Bottom of the lowest band, from local energies, in a hexagonal lattice with plane group p3m1

A particle in the infinite continuum has H = −∇² + V, where

V = −C₁ + 0.5 C₂ + 0.8 C₃
C₁ = sin x − sin y − sin(x − y)
C₂ = cos 2x + cos 2y + cos(2x − 2y)
C₃ = sin 2x − sin 2y − sin(2x − 2y)

The coordinates are the phases bᵢ·r of the cell's reciprocal basis, so ∇² = ∂x² + ∂x∂y + ∂y², with energies in units of ħ²b₁²/2m. Reciprocal vectors G = (h, j) have integer entries, and |G|² = h² + hj + j². Bound the least energy E₀, which is measured from V's mean.

Bounds are rounded outwards (lower ones down, upper ones up). Percentages come from the printed numbers.

Term by term V ≥ −(1×3 + 0.5×3 + 0.8×3) = −6.9, and subdividing the cell proves V ≥ v = −5.43. To improve on E₀ ≥ −5.43, write H = (∇ + ∇S)†·(∇ + ∇S) + ε, with S real and periodic. Here ε = V + ∇²S − |∇S|² is the local energy of exp(−S). The first term is nonnegative and annihilates exp(−S), so min ε ≤ E₀ ≤ max ε (Barta).

Build S from C₁, C₂ and C₃. Each symmetrized wave C below has −∇²C = tC, so its coefficient in ∇Cᵢ·∇Cⱼ is that in CᵢCⱼ times (tᵢ + tⱼ − t)/2.

wave | t | size at most
C₁ | 1 | 3
C₂ | 4 | 3
C₃ | 4 | 3
C₄ = cos x + cos y + cos(x − y) | 1 | 3
C₅ = cos(2x − y) + cos(x − 2y) + cos(x + y) | 3 | 3
C₆ = cos(3x − 2y) + cos(3x − y) + cos(2x − 3y) + cos(2x + y) + cos(x − 3y) + cos(x + 2y) | 7 | 6
C₇ = sin(3x − 2y) − sin(3x − y) + sin(2x − 3y) − sin(2x + y) − sin(x − 3y) + sin(x + 2y) | 7 | 6
C₈ = cos 3x + cos 3y + cos(3x − 3y) | 9 | 3
C₉ = sin 3x − sin 3y − sin(3x − 3y) | 9 | 3
C₁₀ = cos(4x − 2y) + cos(2x − 4y) + cos(2x + 2y) | 12 | 3
C₁₁ = cos 4x + cos 4y + cos(4x − 4y) | 16 | 3
C₁₂ = sin 4x − sin 4y − sin(4x − 4y) | 16 | 3

C₁² = 3/2 − C₄ + C₅ − (1/2) C₂, so |∇C₁|² = 3/2 − (1/2) C₄ − (1/2) C₅ + (1/2) C₂
C₁C₂ = −(1/2) C₁ + (1/2) C₇ + (1/2) C₉, so ∇C₁·∇C₂ = −C₁ − (1/2) C₇ − C₉
C₁C₃ = (1/2) C₄ − C₅ + (1/2) C₆ − (1/2) C₈, so ∇C₁·∇C₃ = C₄ − C₅ − (1/2) C₆ + C₈
C₂² = 3/2 + C₂ + C₁₀ + (1/2) C₁₁, so |∇C₂|² = 6 + 2 C₂ − 2 C₁₀ − 2 C₁₁
C₂C₃ = −C₃ + (1/2) C₁₂, so ∇C₂·∇C₃ = −2 C₃ − 2 C₁₂
C₃² = 3/2 − C₂ + C₁₀ − (1/2) C₁₁, so |∇C₃|² = 6 − 2 C₂ − 2 C₁₀ + 2 C₁₁

For S = s₁C₁ + s₂C₂ + s₃C₃, ε has mean −1.5 s₁² − 6 s₂² − 6 s₃², and its terms include C₁ times −1 − s₁ + 2 s₁s₂, C₂ times 0.5 − 4 s₂ − 0.5 s₁² − 2 s₂² + 2 s₃² and C₃ times 0.8 − 4 s₃ + 4 s₂s₃.

The coefficients −1, 0.125 and 0.2 would make ∇²S cancel V. Tuned for a term-by-term estimate, S = 0.13 C₂ + 0.2 C₃ gives
ε = −0.3414 − C₁ + 0.0262 C₂ + 0.104 C₃ + 0.1138 C₁₀ − 0.0462 C₁₁ + 0.104 C₁₂.
The waves add up to at most 4.183 in size, so E₀ ≥ −4.53.

Tuned for the true minimum, S = −0.79 C₁ + 0.017 C₂ + 0.098 C₃ gives
ε = −0.995508 − 0.23686 C₁ + 0.13858 C₂ + 0.414664 C₃ + 0.46689 C₄ + 0.15721 C₅ − 0.07742 C₆ − 0.01343 C₇ + 0.15484 C₈ − 0.02686 C₉ + 0.019786 C₁₀ − 0.01863 C₁₁ + 0.006664 C₁₂.
Subdivision proves −2.41 ≤ ε ≤ 1.3 everywhere.

Since min ε is concave in S, it can be maximized numerically, and then proved by subdivision. The listed waves join S in order of their terms' sizes in the last ε above. The shortfall is measured from the upper end of −2.181719 ≤ E₀ ≤ −2.181718, which Ritz's method and a Schur complement give in 501 fully symmetric functions (the ground state is positive, so it has that symmetry).

waves in S | rounded coefficients of C₁, C₂, C₃ | E₀ ≥ | relative shortfall | time
C₁, C₂ and C₃ | −0.79, 0.017, 0.099 | −2.41 | 10% | 39 ms
+ C₄, C₅ | −1.0, 0.02, 0.05 | −2.212 | 1.4% | 72 ms
+ C₆, C₇, C₈ | −1.0, 0.02, 0.06 | −2.1873 | 0.26% | 0.2 s
+ C₉, C₁₀, C₁₁, C₁₂ | −1.1, 0.02, 0.06 | −2.18257 | 0.039% | 1.0 s

The dual of the first row minimizes the energy over densities subject only to the uncertainty relation ⟨−∇²⟩ ≥ (1/4) ⟨C₁⟩²/⟨3/2 − (1/2) C₄ − (1/2) C₅ + (1/2) C₂⟩ and those for other mixtures of C₁, C₂ and C₃. These means are uncertified:

mean of | relaxed density | ground state
C₁ | 1.9 | 2.1
C₂ | −0.83 | −0.74
C₃ | −1.4 | −1.2
−∇² | 1.1 | 1.3

Second-order perturbation theory gives −1²×(3/2)/1 − 0.5²×(3/2)/4 − 0.8²×(3/2)/4 ≈ −1.834, which is provably too high, by about 16% of |E₀|.